The saturation field of a spin-½ Heisenberg strip with three sites, one triangle and two squares per cell

Each cell n ∈ ℤ has spins aₙ, bₙ and cₙ of length ½ (ħ = 1), and

H = H₀ − h Sᶻ_total, with H₀ = Σₙ [aₙ·bₙ + aₙ·cₙ + aₙ·bₙ₊₁ − bₙ·cₙ − bₙ·aₙ₊₁ + cₙ·aₙ₊₂].

Bracket h_sat, the least h at which the polarized state is a ground state.

Bounds and percentage ranges are rounded outwards (lower ends down, upper ends up), but values after ≈ are rounded to the nearest. Excesses come from the printed numbers.

The polarized state has ⟨H₀⟩ = 4 × 1/4 − 2 × 1/4 = 0.5 per cell. A magnon (one spin lowered by a step) of momentum k costs an eigenvalue of h + T, where the Hermitian matrix T has

T_aa = −1.5, T_bb = 0, T_cc = −0.5, T_ab = 0.5 + 0.5 e^(ik) − 0.5 e^(−ik), T_ac = 0.5 (1 + e^(−2ik)), T_bc = −0.5.

With u = cos k, det(h + T) = h³ − 2h² − 0.75h − u³ − u² + u + 1. This is h(h² − 2h − 0.75) at k = 0 and h(h² − 2h − 0.75) at k = π. Over all k, the largest root in h occurs at k = 0. Below it a magnon lowers the energy, so h_sat ≥ h₁ = (2 + √7)/2 ≈ 2.32288.

For each spin let ν = ½ − Sᶻ and β = S⁺. Then, summing the quadratic form over sites, H = const + β†(h + T)β + V, with

V = Σₙ [ν(aₙ)ν(bₙ) + ν(aₙ)ν(cₙ) + ν(aₙ)ν(bₙ₊₁) − ν(bₙ)ν(cₙ) − ν(bₙ)ν(aₙ₊₁) + ν(cₙ)ν(aₙ₊₂)].

Magnons attract through ν(bₙ)ν(cₙ) and ν(bₙ)ν(aₙ₊₁), so h₁ might not suffice.

N magnons that change H₀ by E prove h_sat ≥ −E/N. On Bloch sums of the magnon pairs a₁a₂, a₁c₂, b₁a₂ and c₁a₂ with momentum 0, H₀ changes by [[−3, 0.5, 0.5, 1], [0.5, −2, 0, 0], [0.5, 0, −2.5, −0.5], [1, 0, −0.5, −2]], with lowest level at most −4.0194, so h_sat ≥ 2.0097, not yet above h₁. Each row below limits the span from the first magnon to the last, in sites ordered a₁, b₁, c₁, a₂, …, which cramps the larger N.

N | greatest span | states | momentum | mean span | h_sat ≥ | above h₁?
2 | 48 | 144 | 0 | 5.7 | 2.3414 | yes
3 | 24 | 828 | 0 | 12.9 | 2.3173 | no
4 | 16 | 1680 | 0 | 11.7 | 2.2487 | no
5 | 12 | 1485 | 0 | 11.2 | 1.9745 | no
6 | 12 | 2376 | 0 | 11.3 | 1.6946 | no

The two magnons favour a₁a₂ (27%), c₁a₂ (13%) and b₁a₂ (11%), with the rest spread over other configurations.

From above, H is the sum of the translates of

K = (1/2) (a₂·b₂ + a₃·b₃) + a₂·c₂ + a₂·b₃ − b₂·c₂ − b₂·a₃ + c₁·a₃ − h[(1/2) (aᶻ₂ + aᶻ₃ + bᶻ₂ + bᶻ₃ + cᶻ₁ + cᶻ₂)],

whose polarized state lies below all its states with 1, 2, 3 and 4 magnons beyond h ≈ 3.443, 2.654, 1.769 and 1.327 respectively (no larger number needs more than the highest of these), so h_sat ≤ 3.443. Longer runs of sites, and added terms that cancel between translates, give these upper bounds:

best cluster tried of each length | equal shares | best terms added | excess over 2.3414 | time
c₁…b₃ | 3.443 | 2.398 | 2.4% | 0.09 s
a₁…a₃ | 3.747 | 2.375 | 1.4% | 0.1 s
c₁…a₄ | 3.808 | 2.374 | 1.4% | 0.2 s
a₁…c₃ | 3.406 | 2.372 | 1.3% | 0.7 s
a₁…a₄ | 2.960 | 2.365 | 1.0% | 5 s

So 2.3414 ≤ h_sat ≤ 2.365, which exceeds h₁ by 0.79 to 1.82%. The lower bound comes from the row with N = 2 and greatest span 48, and the upper from the row a₁…a₄, by separate certificates that are not printed.

With coupling g on aₙ·bₙ + aₙ·cₙ + aₙ·bₙ₊₁ + cₙ·aₙ₊₂, the cluster a₁…c₃ confirms each h₁ as h_sat to 0.00001:

g | h₁ | reached at
0.25 | 0.5425 | k ≈ 0.766π
0.5 | 1.1181 | k ≈ 0.790π
1.5 | (4 + √13)/2 ≈ 3.8028 | k = 0
2 | (6 + √21)/2 ≈ 5.2913 | k = 0
3 | (10 + √43)/2 ≈ 8.2787 | k = 0